Ising model on the breathing kagome lattice, with J₁, J₂, J₃, J₄ and J₅

The infinite breathing kagome lattice has sites (0,0), (2,0), (0,2), repeated with periods (5,0) and (0,5), with metric R² = x² + xy + y². Each site has a spin σ = ±1, and H = Σ J σᵢσⱼ, counting each pair once, with couplings labelled by symmetry class.

class | R² | example | pairs per site
1 | 4 | (0,0) to (2,0) | 1
2 | 9 | (−3,0) to (0,0) | 1
3 | 19 | (−3,0) to (0,2) | 2
4 | 25 | (0,0) to (5,0) | 2
5 | 39 | (0,0) to (5,2) | 2

Bound the ground-state energy per site, E₀, for (J₁, J₂, J₃, J₄, J₅) = (3, 3, 3, 2, 2), (6, 1, 6, 6, −1), (3, 1, 1, 1, −1), (6, 2, 2, 5, 2) and (10, 2, 3, 2, 1).

With spatial averages C = ⟨σᵢσⱼ⟩, the energy per site is E = J₁C₁ + J₂C₂ + 2J₃C₃ + 2J₄C₄ + 2J₅C₅. An inequality that holds in every state of a small cluster can be averaged over all the cluster's symmetry images. That makes it a linear constraint on these moments in any configuration, periodic or not. Below, a, b, c, … are the values on a cluster's sites, in order, and brackets give the classes of their pairs. Each step adds a constraint that the last optimum violates, and minimizes E again. The steps were picked from a wider search, with the final certificate known.

For (3, 3, 3, 2, 2), E = 3C₁ + 3C₂ + 6C₃ + 4C₄ + 4C₅. Term by term, E ≥ −20 at the moments (C₁, C₂, C₃, C₄, C₅) = (−1, −1, −1, −1, −1).
On the triangle a (0,−3), b (−5,0), c (0,2) [ab in class 3; ac in 4; bc in 5], ⟨(a+b+c)²⟩ = 3 + 2C₃ + 2C₄ + 2C₅ ≥ 1, as the sum is odd, so L₁ = 1 + C₃ + C₄ + C₅ ≥ 0. It was −2 at the last optimum; now linear programming gives E ≥ −12 at (−1, −1, −1, −1, 1).
On the equilateral triangle a (0,−3), b (−3,0), c (0,0) [all pairs in class 2], (a+b+c)² ≥ 1 gives L₂ = 1 + 3C₂ ≥ 0. It was −2; now E ≥ −10 at (−1, −1/3, −1, −1, 1).
On (5,0), (0,2), (2,5) [all pairs in class 3], (a+b+c)² ≥ 1 gives L₃ = 1 + 3C₃ ≥ 0. It was −2; now E ≥ −26/3 at (−1, −1/3, −1/3, −1, 1/3).
On (−5,0), (0,0), (0,2) [bc in 1; ab in 4; ac in 5], (a+b+c)² ≥ 1 gives L₄ = 1 + C₁ + C₄ + C₅ ≥ 0. It was −2/3; now E ≥ −20/3 at (−1/3, −1/3, −1/3, −1, 1/3).
On a (2,−5), b (−5,0), c (−3,0), d (0,0), e (0,2) [bc, de in 1; cd in 2; ad, ce in 3; ac, bd in 4; ab, ae, be in 5], ⟨(a+b+c+d+e)²⟩ = 5 + 4C₁ + 2C₂ + 4C₃ + 4C₄ + 6C₅ ≥ 1, so L₅ = 2 + 2C₁ + C₂ + 2C₃ + 2C₄ + 3C₅ ≥ 0. It was −2/3; now E ≥ −6 at (−1, −1/3, −1/3, −1, 1).
On a (0,−3), b (−5,0), c (−3,0), d (0,0), e (0,2) [bc, de in 1; ac, ad, cd in 2; ab, ce in 3; ae, bd in 4; be in 5], ⟨(a+b+c+d+e)²⟩ = 5 + 4C₁ + 6C₂ + 4C₃ + 4C₄ + 2C₅ ≥ 1, so L₆ = 2 + 2C₁ + 3C₂ + 2C₃ + 2C₄ + C₅ ≥ 0. It was −8/3; now E ≥ −14/3 at (−1/3, 1/3, −1/3, −1, 1/3).
The certificate is E + 14/3 = L₁ + (2/3)L₃ + (3/4)L₅ + (3/4)L₆, in which no term is negative. From above, a search of periodic cells suggests σ = −1 only at (0,−8), (5,−8), (5,−5), (7,−5), (−13,0), (−5,0), (0,0), (2,0), (10,0), (12,0), (−5,2), (0,2), (−8,5), (2,5), (5,5), (0,7), (5,7), (0,15), with periods (10,10), (−10,20) (36-site cell). Per cell 12 of 36, 24 of 36, 48 of 72, 48 of 72 and 48 of 72 pairs are antiparallel, and the moments are (1/3, −1/3, −1/3, −1/3, −1/3), so E₀ = −14/3.
Relative to the ordering energy (a uniformly random configuration’s energy minus this one’s), 14/3, the gap went 329%, 157%, 114%, 86%, 43%, 29%, 0, and dropping one constraint reopens it to 14% (L₁), 29% (L₃), 29% (L₅) or 29% (L₆). The simpler choice of σ = −1 only where 2x + y ≡ 0, 2, 5 mod 10 (6-site cell) has moments (−1/3, −1/3, −1/3, 1/3, −1/3), so the certificate's nonzero term is L₁ = 2/3, and it lies 2/3 above the lower bound.

For (6, 1, 6, 6, −1), E = 6C₁ + C₂ + 12C₃ + 12C₄ − 2C₅. With L₁ to L₆, E ≥ −211/9 at (−1, 5/9, −1/3, −1, 1).
On (0,0), (5,0), (0,2) [ac in 1; bc in 3; ab in 4], (a+b+c)² ≥ 1 gives L₇ = 1 + C₁ + C₃ + C₄ ≥ 0. It was −4/3; now E ≥ −49/3 at (1/3, −1/3, −1/3, −1, 1).
On the sites of L₄, (a+b−c)² ≥ 1 gives L₈ = 1 − C₁ + C₄ − C₅ ≥ 0. It was −4/3; now E ≥ −349/27 at (1/9, −1/27, −1/3, −7/9, 1/9).
On (0,−3), (−5,0), (0,0) [ac in 2; ab in 3; bc in 4], (a+b+c)² ≥ 1 gives L₉ = 1 + C₂ + C₃ + C₄ ≥ 0. It was −4/27; now E ≥ −115/9 at (1/9, 1/9, −1/3, −7/9, 1/9).
On a (0,−3), b (−3,0), c (0,0), d (2,0), e (0,2) [cd, ce, de in 1; ab, ac, bc in 2; ad, be in 3; ae, bd in 4], ⟨(a+b−c+d+e)²⟩ = 5 − 2C₁ − 2C₂ + 4C₃ + 4C₄ ≥ 1, so L₁₀ = 2 − C₁ − C₂ + 2C₃ + 2C₄ ≥ 0. It was −4/9; now E ≥ −38/3 at (0, 0, −1/3, −2/3, 1/3).
The certificate is E + 38/3 = (2/3)L₃ + (33/4)L₇ + 2L₈ + (5/4)L₉ + (1/4)L₁₀. Take σ = −1 only where x − y ≡ 0, 2, 7, 10, 13, 18 mod 20 (12-site cell). Per cell 6 of 12, 6 of 12, 16 of 24, 20 of 24 and 8 of 24 pairs are antiparallel, which matches the optimum, so E₀ = −38/3.
Relative to the ordering energy, 38/3, the gap went 85%, 29%, 2.0%, 0.88%, 0, and dropping one constraint reopens it to 11% (L₃), 78% (L₇), 11% (L₈), 1.2% (L₉) or 0.88% (L₁₀). For general couplings the multipliers are (2J₃ − 2J₄ − 2J₅)/3 on L₃, (3J₁ − J₂ + 2J₄ − 4J₅)/4 on L₇, −2J₅ on L₈, (3J₂ + 2J₄ + 4J₅ − J₁)/4 on L₉ and (2J₄ + 4J₅ − J₁ − J₂)/4 on L₁₀. Varying J₄ alone, the proof holds for 11/2 ≤ J₄ ≤ 7. Above 7 the structure is beaten by σ = −1 only at (−3,0), (0,0), (0,2), (5,2), (−3,5), (5,5), with periods (10,0), (0,10) (12-site cell), with moments (0, 0, 0, −1, 0).

For (3, 1, 1, 1, −1), E = 3C₁ + C₂ + 2C₃ + 2C₄ − 2C₅. With L₁ to L₁₀, E ≥ −16/3 at (−1, −1/3, −1/3, 1/3, 1).
On (0,0), (5,2), (2,5) [bc in 2; ab, ac in 5], (b+c−a)² ≥ 1 gives L₁₁ = 1 + C₂ − 2C₅ ≥ 0. It was −4/3; now E ≥ −4 at (−1, −1/7, −1/3, 1/3, 3/7).
On (0,0), (2,0), (0,2) [all pairs in class 1], (a+b+c)² ≥ 1 gives L₁₂ = 1 + 3C₁ ≥ 0. It was −2; now E ≥ −10/3 at (−1/3, −1/7, −1/3, −1/3, 3/7).
The certificate is E + 10/3 = 2L₇ + L₁₁ + (1/3)L₁₂. Take σ = +1 only where x − y ≡ 0 mod 3 (9-site cell). Per cell 6 of 9, 0 of 9, 12 of 18, 12 of 18 and 0 of 18 pairs are antiparallel, and the moments are (−1/3, 1, −1/3, −1/3, 1), so E₀ = −10/3.
Relative to the ordering energy, 10/3, the gap went 60%, 20%, 0, and dropping one constraint reopens it to 27% (L₇), 40% (L₁₁) or 20% (L₁₂). The simpler choice of σ = −1 only where 2x + y ≡ 0, 7, 9 mod 10 (6-site cell) has moments (−1/3, −1/3, 1/3, −1/3, 1/3), so the certificate's nonzero term is L₇ = 2/3, and it lies 2·(2/3) = 4/3 above the lower bound.

For (6, 2, 2, 5, 2), E = 6C₁ + 2C₂ + 4C₃ + 10C₄ + 4C₅. With L₁ to L₁₂, E ≥ −10 at (0, 0, 0, −1, 0).
The certificate is E + 10 = 2L₄ + (1/2)L₅ + (1/2)L₆ + 2L₇ + 4(1 + C₄). Take σ = −1 only at (−3,0), (0,0), (0,2), (5,2), (−3,5), (5,5), with periods (10,0), (0,10) (12-site cell). Per cell 6 of 12, 6 of 12, 12 of 24, 24 of 24 and 12 of 24 pairs are antiparallel, which matches the optimum, so E₀ = −10.
Relative to the ordering energy, 10, dropping one constraint reopens the gap to 6.7% (L₄) or 6.7% (L₇). Dropping just L₅ or L₆ costs nothing. As C₁ = L₄ − (3/8)L₅ + (1/8)L₆ + (1/2)L₇ − (1 + C₄), any configuration within ε of E₀ has −(3/4)ε ≤ C₁ ≤ (1/2)ε.

For (10, 2, 3, 2, 1), E = 10C₁ + 2C₂ + 6C₃ + 4C₄ + 2C₅. With L₁ to L₁₂, E ≥ −20/3 at (−1/3, 0, −1/3, −1/3, 0).
On the sites of L₁₀, ⟨(a+b+c+d+e)²⟩ = 5 + 6C₁ + 6C₂ + 4C₃ + 4C₄ ≥ 1, so L₁₃ = 2 + 3C₁ + 3C₂ + 2C₃ + 2C₄ ≥ 0. It was −1/3; now E ≥ −176/27 at (−1/3, 1/9, −1/3, −1/3, −1/27).
On a (0,−5), b (0,−3), c (−5,0), d (−3,0), e (0,0), f (2,0), g (−5,2), k (0,2), add these lines, whose means follow the arrows:
  cd + cg + dg + ef + ek + fk → 6C₁
  bd + be + de → 3C₂
  bc + bf + dk + eg → 4C₃
  bg + bk + ce + df → 4C₄
  af + ck + fg → 3C₅
  gk − ac → 0, in a further class 4′, with R² = 25
Over 2⁸ states the least sum is −4, so L₁₄ = 4 + 6C₁ + 3C₂ + 4C₃ + 4C₄ + 3C₅ ≥ 0. It was −4/9; now E ≥ −56/9 at (−1/3, 1/9, −1/3, −1/3, 1/9).
The certificate is E + 56/9 = (2/3)L₃ + (4/3)L₇ + (14/9)L₁₂ + (2/3)L₁₄. Take σ = −1 only where x − y ≡ 0, 2, 7, 10, 13, 18, 20, 23, 27 mod 30 (18-site cell). Per cell 12 of 18, 8 of 18, 24 of 36, 24 of 36 and 16 of 36 pairs are antiparallel, which matches the optimum, so E₀ = −56/9.
Relative to the ordering energy, 56/9, the gap went 7.1%, 4.8%, 0, and dropping one constraint reopens it to 21% (L₃), 7.1% (L₇), 50% (L₁₂) or 4.8% (L₁₄). For general couplings the multipliers are (2J₃ − 2J₄)/3 on L₃, (6J₄ − 2J₂ − 4J₅)/3 on L₇, (3J₁ − J₂ − 6J₄ − 2J₅)/9 on L₁₂, (J₂ − 2J₅)/3 on L₁₃ and 2J₅/3 on L₁₄. Varying J₂ alone, the proof holds for 2 ≤ J₂ ≤ 4. Above 4 the structure is beaten by σ = −1 only where 2x + y ≡ 0, 2, 5 mod 10 (6-site cell), with moments (−1/3, −1/3, −1/3, 1/3, −1/3).

The searches whose results were kept took 0.1 s, with candidate clusters and inequalities already listed.